Free energy of the spin-½ transverse-field Ising antiferromagnet on the martini lattice with two types of bond at T = 2

The infinite martini lattice has sites A, B, C and D in each cell (x,y). With a bare letter meaning cell 0, the bonds of type 1 are the translates of A–B, A–C, A–D(0,−1), B–C and B–D(−1,0); those of type 2 are the translates of C–D. Each site has Pauli matrices X, Y, Z, and H is the sum of XᵢXⱼ over bonds of type 1, (1/2) XᵢXⱼ over bonds of type 2 and −2 Zᵢ over sites. Bound f = −T ln tr e^(−H/T) per site.

Bounds are rounded outwards (lower ones down, upper ones up). Gaps and their scale Δ come from the printed numbers, and Δ is rounded up.

Cover the lattice with copies of a tile of N sites. The product of their Gibbs states gives Nf ≤ −T ln tr e^(−H_tile/T) + ⟨cut bonds⟩ (Gibbs–Bogoliubov).

The tile 1 = D(−1,0), 2 = A, 3 = B, 4 = C has these levels.
even number of ↓: −8.419, −2, −1.437, −0.700, 0, 1.345, 2.613, 8.599
odd number of ↓: −5.630, −1 − √17, −3.837, −2.430, 2.788, −1 + √17, 4.501, 6.607
With them unrounded, the trace is e^(4.21) + e^(2.81) + e^(2.56) + e^(1.92) + e^(1.22) + … ≈ 115.724, and the cut bonds average zero, so f ≤ −2.3756.

These are the bounds from the tiles found to keep the most squared coupling, with times that leave out that search.
N | bonds kept | f ≤ | time
4 | 4 of 6 | −2.3756 | 0.01 s
8 | 9 of 12 | −2.3943 | 0.02 s

Now order the sites by y, then x, then letter. Give each a shield, a few earlier sites, and let h be its bonds to earlier sites plus its field. By strong subadditivity, f is at least the mean over sites of ⟨h⟩ − T[S(site and shield) − S(shield)]. Each term alone is at least −T ln λmax(R), where R is e^(−h/T) traced over the site.
A has the earlier neighbour D(0,−1), and R = 3.386. Its shield then grows by D(−1,0), D(1,−1), D(2,−1).
B has the earlier neighbours A, D(−1,0), and R has eigenvalues 3.086 (×2), 4.356 (×2). Its shield then grows by D(1,−1), D(2,−1).
C has the earlier neighbours B, A, and R has eigenvalues 3.086 (×2), 4.356 (×2). Its shield then grows by D(1,−1), D(−1,0).
D has the earlier neighbour C, and R = 3.160. Its shield then grows by D(1,−1), D(−1,0), D(2,−1).
So −(1/2) ln(3.386 × 4.356 × 4.356 × 3.160) gives f ≥ −2.66. The Markov entropy decomposition instead minimizes that mean over density matrices that agree wherever their images under H's symmetries overlap, with shields grown to k sites. Its gap to the best tiling's f ≤ −2.3943 is given relative to Δ = 1.04, the most that the best lower bound lets f lie below −T ln 2.
k | unknown averages | f ≥ | gap/Δ | time
1 | 30 | −2.4498 | 5.3% | 0.2 s
2 | 50 | −2.4260 | 3.0% | 0.2 s
3 | 219 | −2.4245 | 2.9% | 0.3 s
4 | 877 | −2.4241 | 2.9% | 3 s

These are some uncertified averages in the density matrices that attain those bounds, with a dash where none of them holds the sites.
average | k = 1 | k = 2 | k = 4
⟨XX⟩ on A, B | −0.351 | −0.215 | −0.202
⟨XX⟩ on A, C | −0.152 | −0.197 | −0.199
⟨XX⟩ on A, D(0,−1) | −0.358 | −0.309 | −0.300
⟨XX⟩ on C, D | −0.161 | −0.167 | −0.159
⟨Z⟩ on A | 0.672 | 0.694 | 0.695
⟨Z⟩ on C | 0.725 | 0.713 | 0.716
⟨Z⟩ on D | 0.669 | 0.695 | 0.697
⟨XX⟩ on A, D(−1,0) | 0.605 | 0.108 | 0.074
⟨XX⟩ on D(0,−1), D(−1,0) | – | −0.125 | −0.028

For comparison, the high-temperature series −T ln 2 − (85/32)T⁻¹ + (1/4)T⁻² + (2449/768)T⁻³ is no bound. It is set beside the bounds on f here.
T | k = 3 ≥ | tiles ≤ | series
8 | −5.868 | −5.856 | −5.867
4 | −3.381 | −3.360 | −3.371
2 | −2.425 | −2.394 | −2.253
1 | −2.189 | −2.150 | 0.089
1/2 | −2.176 | −2.122 | 20.851